Cutting a C₂₂H₁₄ dianion with one pentagon, three hexagons and one heptagon into fragments: lower bounds in the extended Hubbard model

The neutral parent is C₂₂H₁₄, with the SMILES C1=CC=C2C=C3C(=CC4=C5C=CC=CC5=CC=C34)C=CC2=C1. Its 22 carbons, numbered in that order, have one π orbital each, and the 26 bonds are 1–2–…–18, 19–20–21–22, 1–22, 4–21, 6–18, 7–19, 9–18 and 10–15. The Hamiltonian is H = −t Σ hᵢⱼ + U Σ nᵢ↑nᵢ↓ + V Σ (nᵢ − 1)(nⱼ − 1), where hᵢⱼ = Σσ (c†ᵢσ cⱼσ + h.c.) hops along a bond. Here t = 1, U = 6 and V = 1 on the bonds, so energies are in units of t.

We bound E₀, the lowest energy of this finite lattice model with 24 π electrons, using interacting pieces of at most seven atoms.

Bounds are rounded outwards (lower ones down, upper ones up, after a tiny safety margin that can shift even round values). Gaps and percentages come from the printed numbers.

From above, the best determinant found, which breaks spin symmetry with |n↑ − n↓| up to 0.85, gives 0.117 and a matrix-product state of bond dimension 300 gives E₀ ≤ −3.153, with a hopping energy of −22.9. For a lower bound, put xᵢ = nᵢ − 1 and qᵢ = xᵢ²/2. Since Σxᵢ = 2, the on-site terms equal 6Σqᵢ + 6, and any multiple μ(Σxᵢ − 2) can be subtracted. If H is cut into pieces, E₀ is at least the sum of their lowest eigenvalues, each taken over all electron numbers N and spins S (Anderson's bound).

Start with the bonds. Each term is shared equally among those of the 26 pieces that contain it. Here μ = 3.6, which leaves a constant of 13.2. Like pieces share a row.

piece | how many | N, S | energy ≥
−h₁₂ + 3(q₁ + q₂) − 1.8(x₁ + x₂) + x₁x₂ | 8 | 3, 1/2 | −1.301
−h₃₄ + 3q₃ + 2q₄ − 1.8x₃ − 1.2x₄ + x₃x₄ | 12 | 2, 0 | −1.427
−h₄,₂₁ + 2(q₄ + q₂₁) − 1.2(x₄ + x₂₁) + x₄x₂₁ | 6 | 2, 0 | −1.562

So E₀ ≥ 13.2 − 8×1.301 − 12×1.427 − 6×1.562 = −23.704. The pieces' ground states disagree: ⟨q₃⟩ is 0.173 in {3, 4} but 0.250 in {2, 3} (the trial state has 0.115). Moving a little of a term to the piece where it contributes the higher energy raises the sum.

The next table tunes the shares, then adds a free-electron piece that spans the whole graph (its minimum is −Σ|one-electron levels|), and then lets overlapping pieces trade terms Sᵢ·Sⱼ, xᵢxⱼ and longer hops that cancel in the sum. Each entry has its own tuned μ.

pieces | how many | atoms in each | equal | tuned | free piece | trades | gap/hopping energy | seconds
bonds | 26 | 2 | −23.40 | −22.97 | −14.20 | −14.20 | 48% | 6.8
stars (an atom and its neighbours) | 22 | 3–4 | −9.74 | −7.66 | −7.66 | −7.54 | 19% | 12
connected triples | 38 | 3 | −12.47 | −10.80 | −10.14 | −9.35 | 27% | 21
pentagons, hexagons and heptagons | 5 | 5–7 | −7.18 | −6.80 | −6.67 | −6.60 | 15% | 71
connected sets of four | 64 | 4 | −11.49 | −6.95 | −6.95 | −6.67 | 15% | 160
bonds with all their neighbours | 26 | 4–6 | −9.14 | −6.25 | −6.25 | −5.80 | 12% | 120

For the bonds with all their neighbours, the three steps remove 48%, 0% and 8% of the equal shares' gap. The bonds with all their neighbours end above the pentagons, hexagons and heptagons, although the latter have up to seven atoms.

Here is a whole certificate on the pentagons, hexagons and heptagons, with the shares from the column “tuned” rounded. Here μ = 1.9, which leaves a constant of 9.8. A piece's slack is its mean in the trial state less its bound.

piece | copies | N, S | energy ≥ | slack
−(h₁₂ + h₁,₂₂ + h₂₃ + h₃₄ + h₂₁,₂₂) − 0.5h₄,₂₁ + 6(q₁ + q₂ + q₃ + q₂₂) + 3.1(q₄ + q₂₁) − 1.9(x₁ + x₂ + x₃ + x₂₂) − 1.1x₄ − 0.9x₂₁ + x₁x₂ + x₁x₂₂ + x₂x₃ + x₃x₄ + x₂₁x₂₂ + 0.7x₄x₂₁ | 1 | 6, 0 | −3.233 | 0.442
−(h₄₅ + h₅₆ + h₇,₁₉ + h₁₉,₂₀ + h₂₀,₂₁) − 0.5h₄,₂₁ − 0.6h₆₇ + 2.9(q₄ + q₂₁) + 6(q₅ + q₁₉ + q₂₀) + 2.6q₆ + 3q₇ − 0.8x₄ − 1.9(x₅ + x₁₉ + x₂₀) − 0.7x₆ − 1.1x₇ − x₂₁ + x₄x₅ + x₅x₆ + x₇x₁₉ + x₁₉x₂₀ + x₂₀x₂₁ + 0.3x₄x₂₁ + 0.1x₆x₇ | 1 | 8, 0 | −3.812 | 0.992
−0.4(h₆₇ + h₉,₁₈) − (h₆,₁₈ + h₇₈ + h₈₉) + 3.4q₆ + 3q₇ + 6q₈ + 2.8q₉ + 3.6q₁₈ − 1.2x₆ − 0.8x₇ − 1.9x₈ − 0.4x₉ − 0.7x₁₈ + 0.9x₆x₇ + x₆x₁₈ + x₇x₈ + x₈x₉ + 0.6x₉x₁₈ | 1 | 5, 1/2 | −2.726 | 0.798
−(h₉,₁₀ + h₁₅,₁₆ + h₁₆,₁₇ + h₁₇,₁₈) − 0.6(h₉,₁₈ + h₁₀,₁₅) + 3.2q₉ + 3.7q₁₀ + 3.1q₁₅ + 6(q₁₆ + q₁₇) + 2.4q₁₈ − 1.5x₉ − 0.9(x₁₀ + x₁₅) − 1.9(x₁₆ + x₁₇) − 1.2x₁₈ + x₉x₁₀ + x₁₅x₁₆ + x₁₆x₁₇ + x₁₇x₁₈ + 0.4x₉x₁₈ + 0.5x₁₀x₁₅ | 1 | 6, 0 | −3.622 | 1.044
−(h₁₀,₁₁ + h₁₁,₁₂ + h₁₂,₁₃ + h₁₃,₁₄ + h₁₄,₁₅) − 0.4h₁₀,₁₅ + 2.3q₁₀ + 6(q₁₁ + q₁₂ + q₁₃ + q₁₄) + 2.9q₁₅ − (x₁₀ + x₁₅) − 1.9(x₁₁ + x₁₂ + x₁₃ + x₁₄) + x₁₀x₁₁ + x₁₁x₁₂ + x₁₂x₁₃ + x₁₃x₁₄ + x₁₄x₁₅ + 0.5x₁₀x₁₅ | 1 | 7, 1/2 | −3.283 | 0.445

So E₀ ≥ 9.8 − 3.233 − 3.812 − 2.726 − 3.622 − 3.283 = −6.876. The slacks add up to 3.721, which is this certificate's gap up to rounding, and 28% of that lies in the piece on {9, 10, 15, 16, 17, 18}. The best entry in the table of all the cuts gives −5.80 ≤ E₀ ≤ −3.153.